Onsager's bound for 45 line charges in an anisotropic harmonic trap

45 classical line charges (or point vortices) move in a plane: 25 of kind A (charge q = 1) and 20 of kind B (charge q = 2). A pair at distance r has the energy −qq′ ln r, and the trap gives each particle q(x² + 3y²)/2. Enclose the lowest energy E₀.

Bounds are rounded outwards (lower ones down, upper ones up). Gaps come from the printed bounds.

Onsager's idea is to smear each charge over a disc of radius a. By Newton's theorem that can only lower the repulsions, and it adds the self-energy q²(1/8 − ½ ln a). The result is a charged fluid, whose energy is convex in its density, so it can't lie below the fluid's equilibrium.

The fluid. A uniform ellipse with charge Q = 65 and semi-axes X, Y has the inner field 2Q(x/X, y/Y)/(X + Y). To cancel the trap it needs X(X + Y) = 130 and Y(X + Y) = 130/3. So (X + Y)² = 520/3, X = 9.8742 and Y = 3.2914. Its energy is Q²[3/8 − ½ ln((X + Y)/2)] = 4225[3/8 − ¼ ln(130/3)] = −2396.5490.

Smearing also raises a particle's trap energy by (1/2)qa². The two costs are least at a² = (1/2)q, when the disc has the fluid's density, and then total q²(3/8 − ½ ln a). The table uses the unrounded a.
kind | a | cost each | cost in all
A | 0.7071 | 0.548287 | 13.7072
B | 1 | 1.5 | 30.0000
Subtracting 43.7072 gives E₀ ≥ −2440.257.

The best of 300 numerical descents gives −2440.257 ≤ E₀ ≤ −2439.864. Smearing adds 13.13 to each of its second moments Σqx², which the table compares with the fluid's.
axis | fluid's edge | farthest particle | fluid's moment | crystal's | smeared crystal's
x | 9.87 | 9.27 | 1584 | 1571 | 1584
y | 3.29 | 2.72 | 176.0 | 163.1 | 176.2

Overlapping discs account for 12.0% of the gap (uncertified, from unrounded values): 21 AA pairs within 1.41, the closest at 1.16 (2.6%); 40 AB pairs within 1.71, the closest at 1.45 (5.8%) and 22 BB pairs within 2.00, the closest at 1.77 (3.6%). The rest is the smeared crystal's energy above the fluid's. Relative to Σq² = 105, the gap is 0.37%. Other shapes, each at its best size, do no better:
smearing | lower bound | gap
hollow rings | −2445.33 | 5.2%
Gaussian clouds | −2442.29 | 2.3%
discs of one radius, 0.899 | −2441.54 | 1.6%